Moment hierarchy for the mixed-field Ising antiferromagnet on the Union Jack lattice, J = (1, 1), g = 1.5, h = 0.8

Spins 1/2 with Pauli matrices X, Y, Z sit on the infinite Union Jack lattice (the dual of the tiling 4.8²). Its 2D cell has two sites (A, B), and A(1,0) is A shifted by (1,0) cells. Each cell's six bonds form two symmetry classes:
class 1, J₁ = 1: A–A(1,0), A–A(0,1) (making a connected net)
class 2, J₂ = 1: A–B, A–B(1,0), A–B(0,−1), A–B(1,−1) (making a connected net)
H = Σ J ZᵢZⱼ − h Σ Xᵢ − g Σ Zᵢ counts each bond once, with g = 1.5 and h = 0.8. Bound the ground-state energy per site, e.

Bounds and proved ranges are rounded outwards (lower ends down, upper ends up). Gaps and percentages come from the printed numbers.

Let z₁, z₂ be the means of ⟨ZZ⟩ over each class, x(A), x(B) those of ⟨X⟩ over each letter's sites and m(A), m(B) those of ⟨Z⟩ over each letter's sites. Then e = z₁ + 2z₂ − 0.4 x(A) − 0.4 x(B) − 0.75 m(A) − 0.75 m(B). Squares give a first bound. Products are symmetrized, so that anticommuting strings cancel, and a string outside H is bounded by ±1.
Call A site 0 and A(1,0), A(−1,0), A(0,1), A(0,−1), B, B(1,0), B(0,−1), B(1,−1) sites 1 to 8, with T₁ = Z₀Z₁+Z₀Z₂+Z₀Z₃+Z₀Z₄, T₂ = Z₀Z₅+Z₀Z₆+Z₀Z₇+Z₀Z₈, T₃ = X₀ and T₄ = Z₀. For V = −1.3 − 0.2 T₁ + T₃ − 0.41 T₄,
  0 ≤ V² = 1.69 + 0.52 T₁ − 2.6 T₃ + 1.066 T₄ + 0.04 T₁² − 0.4 T₁T₃ + 0.164 T₁T₄ + T₃² − 0.82 T₃T₄ + 0.1681 T₄².
On average T₁ = 4z₁, T₃ = x(A), T₄ = m(A), T₁² ≤ 16, T₁T₃ = 0, T₁T₄ = 4m(A), T₃² = 1, T₃T₄ = 0 and T₄² = 1, so 2.08 z₁ − 2.6 x(A) + 1.722 m(A) ≥ −3.4981.
Call B site 0 and A, A(−1,0), A(0,1), A(−1,1) sites 1 to 4, with T₁ = Z₀Z₁+Z₀Z₂+Z₀Z₃+Z₀Z₄, T₂ = X₀ and T₃ = Z₀. For V = −1.97 − 0.67 T₁ + 0.53 T₂ + T₃,
  0 ≤ V² = 3.8809 + 2.6398 T₁ − 2.0882 T₂ − 3.94 T₃ + 0.4489 T₁² − 0.7102 T₁T₂ − 1.34 T₁T₃ + 0.2809 T₂² + 1.06 T₂T₃ + T₃².
On average T₁ = 4z₂, T₂ = x(B), T₃ = m(B), T₁² ≤ 8 + 8z₁, T₁T₂ = 0, T₁T₃ = 4m(A), T₂² = 1, T₂T₃ = 0 and T₃² = 1, so 3.5912 z₁ + 10.5592 z₂ − 2.0882 x(B) − 5.36 m(A) − 3.94 m(B) ≥ −8.753.
Multiplying by 0.1537 and 0.1894 and adding gives e ≥ −2.19548 + R, with the remainder R = 0.00014 z₁ + 0.00009 z₂ − 0.00038 x(A) − 0.0045 x(B) + 0.00052 m(A) − 0.00377 m(B) (rounded away from zero). Since z₁ ≥ −1, z₂ ≥ −1, x(A) ≤ 1, x(B) ≤ 1, m(A) ≥ −1 and m(B) ≤ 1, R ≥ −0.0094. So e ≥ −2.2049.

Any state bounds e from above. These repeat a unit along the given cell vectors, perhaps with commuting or disjoint gates on top, so that interval arithmetic can evaluate them on the infinite lattice.
optimized unit | repeated by | e ≤
four unentangled spins | (1,1) (1,−1) | −1.9035
four spins with 12 commuting gates exp(−iθSᶻSᶻ), one a bond, in local axes | (1,1) (1,−1) | −1.9069
one 16-site cluster | (2,2) (2,−2) | −1.9061
one 16-site cluster joined by three 4-site gates | (2,2) (2,−2) | −1.9070

The matrix ⟨P†Q⟩ over any list of operators is positive semidefinite in every state. A ground state averaged over symmetries keeps its energy, so entries can be equated under translations and 8 point operations, and many vanish or coincide by spin symmetries and time reversal. Optimizing over the remaining entries, or moments, is a semidefinite program, whose dual certificate is verified in interval arithmetic. Lists are centred on A and B, with 1 included, and reach is the sum of an operator's sites' distances from the centre, in bonds. For example, with A, A(1,0), B, A(−1,0) as sites 0 to 3, the matrix's real part includes
P \ Q | Z₀ | Z₁ | Z₂ | Z₃ | iY₀
Z₀ | 1 | z₁ | z₂ | z₁ | x(A)
Z₁ | z₁ | 1 | ⟨Z₁Z₂⟩ | ⟨Z₁Z₃⟩ | 0
Z₂ | z₂ | ⟨Z₁Z₂⟩ | 1 | z₂ | 0
Z₃ | z₁ | ⟨Z₁Z₃⟩ | z₂ | 1 | 0
iY₀ | x(A) | 0 | 0 | 0 | 1

rung | operators added (how many at each centre) | moments | e ≥ | relative gap to −1.9070 | seconds
1 | X, Y, Z to reach 1 (27+15); H's own bond strings to reach 1 (8+4) | 50 | −1.9375 | 1.6% | <0.1
2 | X, Y, Z to reach 2 (75+63); H's own bond strings to reach 4 (56+48) | 279 | −1.9251 | 0.95% | 0.4
3 | other Pauli strings on bonds to reach 2 (128+64) | 1102 | −1.9090 | 0.10% | 2
4 | H's own bond strings to reach 6 (120+112); other Pauli strings on bonds to reach 3 (320+224) | 2970 | −1.9077 | 0.037% | 34

Starting from rung 3's −1.9090, each group of operators is either dropped or extended by one shell, and the extensions' gains were used to choose rung 4:
operators | e ≥ if dropped | next reach (how many) | moments | e ≥ if extended
X, Y, Z | −1.9108 | 3 (147+135) | 1532 | −1.9087
H's own bond strings | −1.9099 | 5 (96+84) | 1365 | −1.9089
other Pauli strings on bonds | −1.9251 | 3 (320+224) | 2507 | −1.9077
Dropping other Pauli strings on bonds costs most, 0.0161 or 805% of that rung's gap. Of the extensions that were run, that of other Pauli strings on bonds gains most, 0.0013 or 65% of that rung's gap.

Rung 4 raises the −2.2049 worked out above to −1.9077, with a separate certificate that isn't printed. So −1.9077 ≤ e ≤ −1.9070. Diagonalizing 16 sites with periods (2,2) (2,−2) gives an uncertified −1.9072. Minimizing and maximizing a mean under rung 3 and e ≤ −1.9070 bounds it too.
symmetry-averaged mean | rung 4, uncertified | best trial state | proved range
z₁ | −0.893 | −0.896 | −0.926 to −0.840
z₂ | −0.042 | −0.041 | −0.067 to −0.026
x(A) | 0.287 | 0.281 | not run
x(B) | 0.447 | 0.447 | not run
m(A) | −0.043 | −0.042 | not run
m(B) | 0.893 | 0.893 | 0.859 to 0.921
ZZ on A–A(1,1) (2 steps) | 0.897 | not run | 0.850 to 0.929
ZZ on A–B(−1,0) (2 steps) | −0.038 | not run | −0.062 to −0.022
ZZ on A–B(−1,1) (3 steps) | −0.038 | not run | −0.067 to −0.019
ZZ on A–A(2,1) (3 steps) | −0.892 | not run | not run
ZZ on A–A(2,2) (4 steps) | 0.897 | not run | not run

At other values of h, rung 3 and a state with commuting gates, its repeating unit and angles chosen afresh for each row, give these bounds, beside some of the rung's uncertified means:
h | e ≥ | e ≤ | relative gap | x(A) | x(B) | ZZ on A–A(1,1)
0.2 | −1.7608 | −1.7606 | 0.011% | 0.08 | 0.13 | 0.99
0.4 | −1.7921 | −1.7918 | 0.017% | 0.16 | 0.25 | 0.97
0.6 | −1.8422 | −1.8414 | 0.043% | 0.23 | 0.36 | 0.93
1 | −1.9903 | −1.9862 | 0.21% | 0.36 | 0.52 | 0.85
1.2 | −2.0845 | −2.0776 | 0.33% | 0.42 | 0.58 | 0.81
1.6 | −2.3064 | −2.2924 | 0.61% | 0.53 | 0.69 | 0.70